Ground-state phase diagram of the Ising model on the stuffed kagome lattice

The infinite stuffed kagome lattice consists of the integer points (x, y), of type A where x and y are both even and B elsewhere, with metric R² = x² + xy + y². Each site has a spin σ = ±1, and H = Σ J σᵢσⱼ, counting each pair once, with couplings labelled by symmetry class.

class | R² | example | pairs per site
1 | 1 | (0,0) to (1,0), A–B | 3/2
1′ | 1 | (1,0) to (0,1), B–B | 3/2
3 | 4 | (0,1) to (2,1), B–B, ends share no class-1 neighbours | 3/2
3′ | 4 | (0,0) to (2,0), A–A | 3/4

Bound the ground-state energy per site, E₀, for all real J₁, J₁′, J₃ and J₃′.

With spatial averages C = ⟨σᵢσⱼ⟩, the energy per site is E = (3/2)J₁C₁ + (3/2)J₁′C₁′ + (3/2)J₃C₃ + (3/4)J₃′C₃′. An inequality that holds in every state of a small cluster can be averaged over all the cluster's symmetry images. That makes it a linear constraint on these moments in any configuration, periodic or not. Below, a, b, c, … are the values on a cluster's sites, in order, and brackets give the classes of their pairs.

On the straight row a (0,0), b (1,0), c (2,0) [ab, bc in class 1; ac in 3′], ⟨(a−b+c)²⟩ = 3 − 4C₁ + 2C₃′ ≥ 1, as the sum is odd, so L₁ = 1 − 2C₁ + C₃′ ≥ 0.
On the equilateral triangle a (0,0), b (1,0), c (0,1) [ab, ac in 1; bc in 1′], (b+c−a)² ≥ 1 gives L₂ = 1 − 2C₁ + C₁′ ≥ 0.
On (0,1), (1,1), (2,1) [ab, bc in 1′; ac in 3], (a−b+c)² ≥ 1 gives L₃ = 1 − 2C₁′ + C₃ ≥ 0.
On (0,0), (2,0), (0,2) [all pairs in class 3′], (a+b+c)² ≥ 1 gives L₄ = 1 + 3C₃′ ≥ 0.
On the sites of L₃, (a+b+c)² ≥ 1 gives L₅ = 1 + 2C₁′ + C₃ ≥ 0.
On (1,0), (0,1), (1,1) [all pairs in class 1′], (a+b+c)² ≥ 1 gives L₆ = 1 + 3C₁′ ≥ 0.
On the sites of L₁, (a+b+c)² ≥ 1 gives L₇ = 1 + 2C₁ + C₃′ ≥ 0.
On the sites of L₂, (a+b+c)² ≥ 1 gives L₈ = 1 + 2C₁ + C₁′ ≥ 0.
On the rectangle a (0,0), b (0,1), c (2,−1), d (2,0) [ab, cd in 1; bc in 3; da in 3′], one of a = b, b ≠ c, c = d, d = a must fail. Their failure rates obey 2(1 − C₁)/2 + (1 + C₃)/2 + (1 − C₃′)/2 ≥ 1, or L₉ = 2 − 2C₁ + C₃ − C₃′ ≥ 0.
On the rectangle a (2,0), b (0,0), c (0,1), d (2,−1) [bc, da in 1; cd in 3; ab in 3′], one of a = b, b ≠ c, c ≠ d, d ≠ a must fail. Their failure rates obey (1 − C₃′)/2 + 2(1 + C₁)/2 + (1 + C₃)/2 ≥ 1, or L₁₀ = 2 + 2C₁ + C₃ − C₃′ ≥ 0.
On (0,0), (−2,1), (0,1) [ac in 1; ab in a further class 2, with R² = 3; bc in 3], (a+b−c)² ≥ 1 gives 1 − C₁ − C₃ + C₂ ≥ 0. On a (0,0), b (1,0), c (2,0), d (0,1), e (0,2) [ab, ad, bc, de in 1; bd in 1′; be, cd in 2; ac, ae, ce in 3′], ⟨(a−b+c−d+e)²⟩ = 5 − 8C₁ + 2C₁′ + 6C₃′ − 4C₂ ≥ 1, so 2 − 4C₁ + C₁′ + 3C₃′ − 2C₂ ≥ 0. Adding these two with weights 2 and 1 cancels C₂ and leaves L₁₁ = 4 − 6C₁ + C₁′ − 2C₃ + 3C₃′ ≥ 0.
On (0,0), (−2,1), (0,1) [ac in 1; ab in 2; bc in 3], (a+b−c)² ≥ 1 gives 1 − C₁ − C₃ + C₂ ≥ 0. On a (0,0), b (1,0), c (2,0), d (0,1), e (1,1) [ab, ad, bc, ce in 1; bd, be, de in 1′; ae, cd in 2; ac in 3′], ⟨(b+d+e−a−c)²⟩ = 5 − 8C₁ + 6C₁′ + 2C₃′ − 4C₂ ≥ 1, so 2 − 4C₁ + 3C₁′ + C₃′ − 2C₂ ≥ 0. Adding these two with weights 2 and 1 cancels C₂ and leaves L₁₂ = 4 − 6C₁ + 3C₁′ − 2C₃ + C₃′ ≥ 0.
On (0,0), (−2,1), (0,1) [ac in 1; ab in 2; bc in 3], (a−b+c)² ≥ 1 gives 1 + C₁ − C₃ − C₂ ≥ 0. On a (0,0), b (1,0), c (2,0), d (0,1), e (0,2) [ab, ad, bc, de in 1; bd in 1′; be, cd in 2; ac, ae, ce in 3′], ⟨(a+b+c+d+e)²⟩ = 5 + 8C₁ + 2C₁′ + 6C₃′ + 4C₂ ≥ 1, so 2 + 4C₁ + C₁′ + 3C₃′ + 2C₂ ≥ 0. Adding these two with weights 2 and 1 cancels C₂ and leaves L₁₃ = 4 + 6C₁ + C₁′ − 2C₃ + 3C₃′ ≥ 0.
On (0,0), (−2,1), (0,1) [ac in 1; ab in 2; bc in 3], (a−b+c)² ≥ 1 gives 1 + C₁ − C₃ − C₂ ≥ 0. On a (0,0), b (1,0), c (2,0), d (0,1), e (1,1) [ab, ad, bc, ce in 1; bd, be, de in 1′; ae, cd in 2; ac in 3′], ⟨(a+b+c+d+e)²⟩ = 5 + 8C₁ + 6C₁′ + 2C₃′ + 4C₂ ≥ 1, so 2 + 4C₁ + 3C₁′ + C₃′ + 2C₂ ≥ 0. Adding these two with weights 2 and 1 cancels C₂ and leaves L₁₄ = 4 + 6C₁ + 3C₁′ − 2C₃ + C₃′ ≥ 0.

These, with the obvious 1 − C₃ ≥ 0 and 1 − C₃′ ≥ 0, enclose a polytope with 19 vertices. As E is linear, its least value at a vertex bounds E₀ from below.

vertex | k with Lₖ = 0 | C₁ | C₁′ | C₃ | C₃′ | E
I | 1, 2, 3, 9, 11, 12 | 1 | 1 | 1 | 1 | (6J₁ + 6J₁′ + 6J₃ + 3J₃′)/4
II | 2, 6, 12 | 1/3 | −1/3 | 1 | 1 | (2J₁ − 2J₁′ + 6J₃ + 3J₃′)/4
III | 6, 8, 14 | −1/3 | −1/3 | 1 | 1 | (6J₃ + 3J₃′ − 2J₁ − 2J₁′)/4
IV | 3, 7, 8, 10, 13, 14 | −1 | 1 | 1 | 1 | (6J₁′ + 6J₃ + 3J₃′ − 6J₁)/4
V | 1, 2, 4, 6, 11, 12 | 1/3 | −1/3 | 1/3 | −1/3 | (2J₁ − 2J₁′ + 2J₃ − J₃′)/4
VI | 1, 2, 4, 5, 6 | 1/3 | −1/3 | −1/3 | −1/3 | (2J₁ − 2J₁′ − 2J₃ − J₃′)/4
VII | 4, 6, 7, 8, 13, 14 | −1/3 | −1/3 | 1/3 | −1/3 | (2J₃ − 2J₁ − 2J₁′ − J₃′)/4
VIII | 4, 5, 6, 7, 8 | −1/3 | −1/3 | −1/3 | −1/3 | (−2J₁ − 2J₁′ − 2J₃ − J₃′)/4
IX | 1, 3, 4, 11 | 1/3 | 1 | 1 | −1/3 | (2J₁ + 6J₁′ + 6J₃ − J₃′)/4
X | 2, 5, 6, 9 | 1/3 | −1/3 | −1/3 | 1 | (2J₁ − 2J₁′ − 2J₃ + 3J₃′)/4
XI | 4, 6, 11, 12 | 1/9 | −1/3 | 1 | −1/3 | (2J₁ − 6J₁′ + 18J₃ − 3J₃′)/12
XII | 4, 6, 13, 14 | −1/9 | −1/3 | 1 | −1/3 | (18J₃ − 2J₁ − 6J₁′ − 3J₃′)/12
XIII | 3, 4, 7, 13 | −1/3 | 1 | 1 | −1/3 | (6J₁′ + 6J₃ − 2J₁ − J₃′)/4
XIV | 5, 6, 8, 10 | −1/3 | −1/3 | −1/3 | 1 | (3J₃′ − 2J₁ − 2J₁′ − 2J₃)/4
XV | 1, 2, 3, 5, 9 | 1/2 | 0 | −1 | 0 | (3J₁ − 6J₃)/4
XVI | 1, 3, 4, 5 | 1/3 | 0 | −1 | −1/3 | (2J₁ − 6J₃ − J₃′)/4
XVII | 3, 5, 9, 10 | 0 | 0 | −1 | 1 | (3J₃′ − 6J₃)/4
XVIII | 3, 4, 5, 7 | −1/3 | 0 | −1 | −1/3 | (−2J₁ − 6J₃ − J₃′)/4
XIX | 3, 5, 7, 8, 10 | −1/2 | 0 | −1 | 0 | (−3J₁ − 6J₃)/4

Periodic structures realize these:
I: σ = +1 everywhere.
II: σ = +1 only at (0,1), with periods (2,0), (0,2) (4-site cell).
III: σ = −1 only where y ≡ 0 mod 2 (4-site cell).
IV: σ = −1 on type A and σ = +1 on type B.
V: σ = −1 only at (0,0), (1,0), (1,1), (1,3), with periods (2,0), (−2,4) (8-site cell).
VI: σ = −1 only at (0,0), (1,0), (1,1), (0,3), with periods (2,0), (−2,4) (8-site cell).
VII: σ = −1 only at (0,0), (0,1), (1,2), (0,3), with periods (2,0), (−2,4) (8-site cell).
VIII: σ = −1 only where 2x + y ≡ 0, 3 mod 4 (8-site cell).
IX: σ = +1 only at (0,0), with periods (2,2), (−2,4) (12-site √3×√3 cell).
X: σ = −1 only at (0,1), (3,1), (1,2), with periods (2,2), (−2,4) (12-site √3×√3 cell).
XI: σ = −1 only at (0,0), (0,1), (2,1), (0,3), with periods (2,2), (−2,4) (12-site √3×√3 cell).
XII: σ = +1 only at (0,0), (1,0), (2,0), (3,0), (1,2), with periods (2,2), (−2,4) (12-site √3×√3 cell).
XIII: σ = +1 only at (0,0), (0,2), with periods (2,2), (−2,4) (12-site √3×√3 cell).
XIV: σ = −1 only at (0,0), (2,0), (0,1), (3,1), (0,2), (1,2), with periods (2,2), (−2,4) (12-site √3×√3 cell).
XV: σ = +1 only at (0,0), (1,0), (3,0), (0,1), (3,1), (0,3), (1,3), with periods (4,0), (0,4) (16-site 2×2 cell).
XVI: σ = −1 only at (0,0), (0,1), (3,1), (1,2), (2,2), (3,2), (0,3), (1,3), with periods (4,0), (0,4) (16-site 2×2 cell).
XVII: σ = +1 only at (1,0), (3,0), (0,1), (1,1), (0,3), (3,3), with periods (4,0), (0,4) (16-site 2×2 cell).
XVIII: σ = −1 only at (0,0), (2,0), (0,1), (3,1), (1,2), (3,2), (0,3), (1,3), with periods (4,0), (0,4) (16-site 2×2 cell).
XIX: σ = +1 only at (0,0), (1,1), (2,1), (1,2), (3,2), (2,3), (3,3), with periods (4,0), (0,4) (16-site 2×2 cell).

As all 19 are realized, the bound is always exact. A realized vertex is a ground state wherever no adjacent vertex (in brackets) is lower, for example:
XVII: J₁ + J₁′ + 2J₃ ≥ 0 (I), J₁′ + 2J₃ ≥ J₁ (IV), J₁ + 2J₃ ≥ J₁′ (X), 2J₃ ≥ J₁ + J₁′ (XIV), J₁ ≥ J₃′ (XV), J₁ + J₃′ ≤ 0 (XIX).
XVIII: 2J₃ ≥ J₁′ (VIII), J₁′ + 2J₃ ≥ 0 (XIII), J₁ ≥ 0 (XVI), J₃′ ≥ J₁ (XIX).
XIX: 2J₁′ + 4J₃ + J₃′ ≥ J₁ (IV), J₁ + 4J₃ ≥ 2J₁′ + J₃′ (VIII), J₁ + 4J₃ + 3J₃′ ≥ 2J₁′ (XIV), J₁ + J₃′ ≥ 0 (XVII), J₁ ≥ J₃′ (XVIII).

The last table starts from the box in which each moment has its own range, and admits the Lₖ by cluster size. It counts the region's vertices and those that a structure realizes. The searches whose results were kept took 0.8 s.

inequalities | vertices | realized | relative volume
none | 16 | 2 | 7.83
up to 3 sites | 18 | 14 | 1.05
up to 4 sites | 17 | 15 | 1.02
up to 5 sites | 19 | 19 | 1.00